Lehmann's bounds on three ³B₂ levels of HeH₅⁵⁺ (triangle with its midpoints, R = 2 bohr)

Two electrons move in the continuum around fixed nuclei: He, H(1) and H(2) form an equilateral triangle of side 2R, and H(3), H(4) and H(5) are the midpoints of the sides opposite them, in that order, where R = 2. In atomic units Ĥ = h₁ + h₂ + 1/r₁₂, with h = −∇²/2 − 2/r_He − 1/r_H(1) − 1/r_H(2) − 1/r_H(3) − 1/r_H(4) − 1/r_H(5). Energies omit the nuclear repulsion, 7·1/2 + 2·2/2 + 2·1/3.464 + 2/3.464 + 1/4 + 2·2/4 ≈ 7.905. The point group is C2v, with He at (0, 0, 1.98), H(1) at (0, 2.00, −1.48), H(3) at (0, 0, −1.48) and H(4) at (0, −1.00, 0.25) and the others placed by symmetry. In the sector ³B₂ (transforming like y), the levels are E₀ ≤ E₁ ≤ …, with each multiplet counted once. Enclose the lowest few together.

Energy bounds are rounded outwards (lower ones and ρ down, upper ones up), and certified gaps are rounded up. Heights above E₀ and their percentages come from the printed bounds.

The states of h below −1.22 are counted by the eigenvalues above 1 of its Birman–Schwinger kernel. Expanding that in 1710 Sturmians, with a bound on the rest, shows that eigenvalue number 24 is at most 0.982, so there are only 23: 10×a₁ + 6×b₂ + 5×b₁ + 2×a₂. Gaussian orbitals |i⟩ approximate those, and b₁ + 3×a₁ + a₂ + b₂ more allow for correlation. Bounds on their residuals prove h ≥ Σ eᵢ|i⟩⟨i| − 1.22(1 − P), where P projects on all 29. These are the main ones used below, with their radius about the centre of charge, their mean inverse distance from each kind of centre (which shows where they sit) and their e:

orbital | √⟨r²⟩ | ⟨1/r_He⟩ | ⟨1/r_H(1)⟩ | ⟨1/r_H(3)⟩ | ⟨1/r_H(4)⟩ | e
1a₁ | 1.91 | 1.73 | 0.28 | 0.34 | 0.60 | −3.886
2a₁ | 1.61 | 0.69 | 0.44 | 0.76 | 0.74 | −3.337
1b₂ | 1.83 | 0.43 | 0.49 | 0.50 | 0.82 | −2.866
3a₁ | 1.95 | 0.54 | 0.47 | 0.89 | 0.63 | −2.666
2b₂ | 2.4 | 0.41 | 0.61 | 0.47 | 0.53 | −2.296
3b₂ | 2.8 | 0.51 | 0.35 | 0.35 | 0.52 | −1.770
4b₂ | 3.1 | 0.35 | 0.37 | 0.38 | 0.39 | −1.537

Without repulsion a configuration has its bare energy, the sum of its e. A state with an electron outside P is only known to lie above −3.886 − 1.22 = −5.106, a ceiling on every bound from these orbitals. Bazley's projection restores part of the repulsion: by Cauchy–Schwarz, 1/r₁₂ is at least the operator that is (Q r₁₂ Q)⁻¹ on a set Q of configurations and 0 elsewhere, so that replacement lowers every level.

Alone in Q, a configuration is lifted by 1/⟨r₁₂⟩, which is less than its true ⟨1/r₁₂⟩, while the others stay at their bare energies. The lowest few are:

sector | configuration | bare | ⟨r₁₂⟩ | bare + 1/⟨r₁₂⟩ | ⟨1/r₁₂⟩
³B₂ | 1a₁ 1b₂ | −3.886 − 2.866 = −6.752 | 2.620 | −6.37 | 0.436
³B₂ | 2a₁ 1b₂ | −3.337 − 2.866 = −6.203 | 2.537 | −5.81 | 0.449
³B₂ | 1a₁ 2b₂ | −3.886 − 2.296 = −6.182 | 3.125 | −5.86 | 0.394
³B₂ | 1a₁ 3b₂ | −3.886 − 1.770 = −5.656 | 2.730 | −5.29 | 0.458
³B₂ | 2a₁ 2b₂ | −3.337 − 2.296 = −5.633 | 2.727 | −5.27 | 0.432
³B₂ | 1b₂ 3a₁ | −2.866 − 2.666 = −5.532 | 2.506 | −5.13 | 0.457
³B₂ | 1a₁ 4b₂ | −3.886 − 1.537 = −5.423 | 3.519 | −5.14 | 0.339

That projection supplies a ρ ≤ Eₙ. Take the lowest n Ritz functions ψ of K correlated Gaussians, with upper bounds λ and residuals r = (Ĥ − λ)ψ. If their matrix of (Ĥ − x)(Ĥ − ρ) has k negative eigenvalues, then at least k levels lie between x and ρ, so Eₙ₋ₖ > x. That is Lehmann's bound. Even with half its kinetic energy, h is certified to stay above −7.5. So with T the electrons' kinetic energy and any s > 0, Ĥ + c ≥ (T + s)/2 for c = 15 + s/2. Dividing the product by Ĥ + c gives a weighted bound, in which (ρ + c)μ takes the place of ‖r‖² when x is near λ, for a certified μ ≥ 2⟨r|(T + s)⁻¹|r⟩. For comparison, "one by one" estimates the gap from applying that to single functions from the top down, each taking as its ρ the better of the result for the level above and Bazley's bound on it.

³B₂ has 13·7 (a₁⊗b₂) + 6·3 (b₁⊗a₂) = 109 configurations. With Q made from the lowest orbitals:

orbitals | size of Q | E₀ ≥ | E₁ ≥ | E₂ ≥ | E₃ ≥
3 | 2 | −6.371 | −6.182 | −5.809 | −5.656
4 | 3 | −6.370 | −6.182 | −5.809 | −5.656
6 | 6 | −6.361 | −5.840 | −5.797 | −5.656
9 | 10 | −6.357 | −5.836 | −5.789 | −5.656
13 | 23 | −6.354 | −5.829 | −5.784 | −5.423
23 | 70 | −6.351 | −5.821 | −5.777 | −5.273
26 | 84 | −6.350 | −5.820 | −5.777 | −5.272
29 | 109 | −6.348 | −5.817 | −5.774 | −5.264

Take n = 3, ρ = −5.264, s = 5 and c = 17.5. In brackets is each Ritz value's gap to its weighted lower bound, with both rounded outwards:

K | λ₀ | λ₁ | λ₂ | seconds
6 | −6.232 (3.618) | −5.662 (3.130) | −5.593 (1.847) | 0.5
12 | −6.301 (1.136) | −5.746 (1.359) | −5.695 (1.196) | 1.0
24 | −6.325 (0.223) | −5.778 (0.671) | −5.737 (0.677) | 2.5
48 | −6.334 (0.062) | −5.795 (0.207) | −5.753 (0.241) | 7.4
96 | −6.337 (0.015) | −5.800 (0.044) | −5.758 (0.051) | 24
192 | −6.3378 (0.0027) | −5.8011 (0.0084) | −5.7597 (0.0097) | 82

At K = 192, the certified gaps compare with the estimates from the matrix's diagonal alone:

level | ‖r‖²/(ρ − λ) | unweighted gap | μ(ρ + c)/(ρ − λ) | weighted gap | one by one
E₀ | 0.269/1.0738 ≈ 0.25 | 0.35 | 0.000230·12.236/1.0738 ≈ 0.0026 | 0.0027 | 0.0052
E₁ | 0.354/0.5371 ≈ 0.66 | 0.68 | 0.000364·12.236/0.5371 ≈ 0.0083 | 0.0084 | 0.13
E₂ | 0.185/0.4957 ≈ 0.37 | 0.27 | 0.000387·12.236/0.4957 ≈ 0.0096 | 0.0097 | 0.0096

level | leading configurations (uncertified) | best enclosure | height above E₀
E₀ | 1a₁ 1b₂ 96% | [−6.3405, −6.3378] | —
E₁ | 1a₁ 2b₂ 72%, 2a₁ 1b₂ 22% | [−5.8095, −5.8011] | [0.5283, 0.5394] (±1.0%)
E₂ | 2a₁ 1b₂ 75%, 1a₁ 2b₂ 21% | [−5.7694, −5.7597] | [0.5684, 0.5808] (±1.1%)